A lower bound from overlapping impurity models for a 16-site piece of the square lattice in the Hubbard model

The sites, with one orbital each, lie on a square grid:

 1   2   3   4   5   6
 7       8   9      10
11  12  13  14  15  16

The 19 nearest-neighbour bonds are 1–2–3–4–5–6, 8–9, 11–12–13–14–15–16, 1–7, 3–8, 4–9, 6–10, 7–11, 8–13, 9–14 and 10–16. The Hamiltonian is H = −t Σ hᵢⱼ + U Σ nᵢ↑nᵢ↓, where hᵢⱼ = Σσ (c†ᵢσ cⱼσ + h.c.) hops along a bond. Here t = 1 and U = 2, so energies are in units of t.

We bound E₀, the lowest energy of this finite lattice model with 10 electrons, by writing H as small impurity models plus free electrons.

Bounds are rounded outwards (lower ones down, upper ones up). Gaps and their percentages come from the printed numbers.

The one-electron levels are ±2.666, ±1.829, ±1.802, ±1.672, ±1.247, ±0.811, ±0.445 and ±0.302, so 10 free electrons close a shell below a gap of 0.436. The best determinant found gives −15.273 and a matrix-product state of bond dimension 320 gives E₀ ≤ −15.924. The difference, 0.651, serves as the correlation energy.

Let P be the spin-summed density matrix of free electrons at a temperature τ. For τ = 0.7, the best of seven tried for single sites, the chemical potential is −1.07 and the occupations, each rounded from its full value, are 1.82, 1.50, 1.48, 1.41, 1.13, 0.82, 0.58, 0.50, 0.25, 0.21, 0.13, 0.07, 0.04, 0.03 (×2) and 0.01. In P, site i is tied to just one other orbital, its bath fᵢ ∝ Σ Pᵢⱼcⱼ over j ≠ i. Since 2n↑n↓ = (n − 1)² + (n − 1), we take from H, for each site, the two-orbital piece (nᵢ − 1)² − vΣσ(c†ᵢσfᵢσ + h.c.) + a(nᵢ − 1) + b(Σσ f†ᵢσfᵢσ − 1), with fᵢ normalized. What remains has no interaction, and the lowest energies of all the parts add up to a lower bound, although the fᵢ overlap. A piece's lowest energy is taken over all electron numbers. Below, fᵢ is row i of 100P, rounded and without its smallest entries, for the first of the equivalent sites; v, a and b are tuned; and the slack is the piece's mean in the symmetry-averaged trial state less its bound.

sites | fᵢ ∝ | v | a | b | energy ≥ | slack
1, 6, 11, 16 | 40c₂ + 40c₇ + 11c₁₁ + 10c₃ − 3c₁₃ − 2c₈ − 2c₉ | 0.59 | 1.31 | 0.38 | −0.9361 | 0.049
2, 5, 12, 15 | 40c₁ + 39c₃ + 11c₇ + 8c₈ + 7c₄ − 3c₉ − 3c₁₂ − 3c₁₄ − 2c₅ − 2c₁₃ | 0.53 | 1.3 | 0.33 | −0.8453 | 0.063
3, 4, 13, 14 | 39c₂ + 36c₄ + 36c₈ + 14c₉ + 10c₁ + 7c₅ + 5c₁₃ − 5c₁₄ − 3c₁₁ − 3c₁₅ − 2c₁₂ | 0.62 | 1.31 | 0.4 | −0.9826 | 0.054
7, 10 | 40c₁ + 40c₁₁ + 11c₂ + 11c₁₂ − 3c₈ | 0.64 | 1.39 | 0.41 | −1.0423 | 0.021
8, 9 | 36c₃ + 36c₁₃ + 34c₉ + 14c₄ + 14c₁₄ + 8c₂ + 8c₁₂ − 3c₅ − 3c₇ − 3c₁₅ − 2c₁ − 2c₆ − 2c₁₁ − 2c₁₆ | 0.49 | 1.32 | 0.29 | −0.7965 | 0.035

The 16 pieces add up to at least −14.7336. H's one-body matrix less theirs has eigenvalues e = −3.107, −2.244, −2.221, −2.107, −1.873, −1.867, −1.847, −1.823, −1.813, −1.784, −1.632, −1.368, −1.151, −1.058, −0.959 and −0.085, and the remainder is Σ e(n − 1) over those orbitals, plus (U/2)(10 − 16) = −6. With 10 electrons Σ e(n − 1) is at least 3.834, so E₀ ≥ −6 + 3.834 − 14.7336 = −16.8996. The 16 pieces' slacks add up to 0.776, which is 80% of the 0.9756 between this and the upper bound. The pieces take so much hopping that the gap at the Fermi level shrinks from 0.436 to 0.006 in the remainder.

With P unrounded, τ sets how far the baths reach. A piece can also be a bond with its baths (orthogonalized to it and each other), any one-body terms and tuned shares of U. Each bound is found and verified in about 0.1 s for sites and 0.7 s for bonds, and gaps are shares of the correlation energy.

τ | neighbours' share of Σ Pᵢⱼ², i ≠ j | E₀ ≥ from 16 sites | gap | E₀ ≥ from 19 bonds | gap
0.1 | 70% | −17.172 | 192% | −16.591 | 102%
0.2 | 75% | −17.030 | 170% | −16.552 | 96%
0.3 | 79% | −16.951 | 158% | −16.506 | 89%
0.5 | 86% | −16.837 | 140% | −16.487 | 86%
0.7 | 91% | −16.825 | 138% | −16.520 | 92%
1 | 95% | −16.873 | 146% | −16.554 | 97%
2 | 98% | −16.940 | 156% | −16.649 | 111%

At τ = 0.5, the 28 connected triples with their baths (up to six orbitals, 29 s) give E₀ ≥ −16.131, a gap of 32%. Without baths, the bounds and gaps are −18.434 (386%) for sites, −17.975 (315%) for bonds, −17.153 (189%) for triples and −16.706 (120%) for connected sets of four. At best, −16.131 ≤ E₀ ≤ −15.924. At other U, the best of those temperatures give:

U | best determinant | E₀ ≤ | τ | E₀ ≥ from sites | gap | τ | E₀ ≥ from bonds | gap
0.5 | −17.6414 | −17.6861 | 0.1 | −17.8351 | 333% | 0.1 | −17.7602 | 166%
1 | −16.851 | −17.024 | 0.3 | −17.467 | 256% | 0.1 | −17.249 | 130%
4 | −12.414 | −14.399 | 1 | −16.028 | 82% | 0.7 | −15.451 | 53%
8 | −10.230 | −12.843 | 2 | −15.353 | 96% | 1 | −14.436 | 61%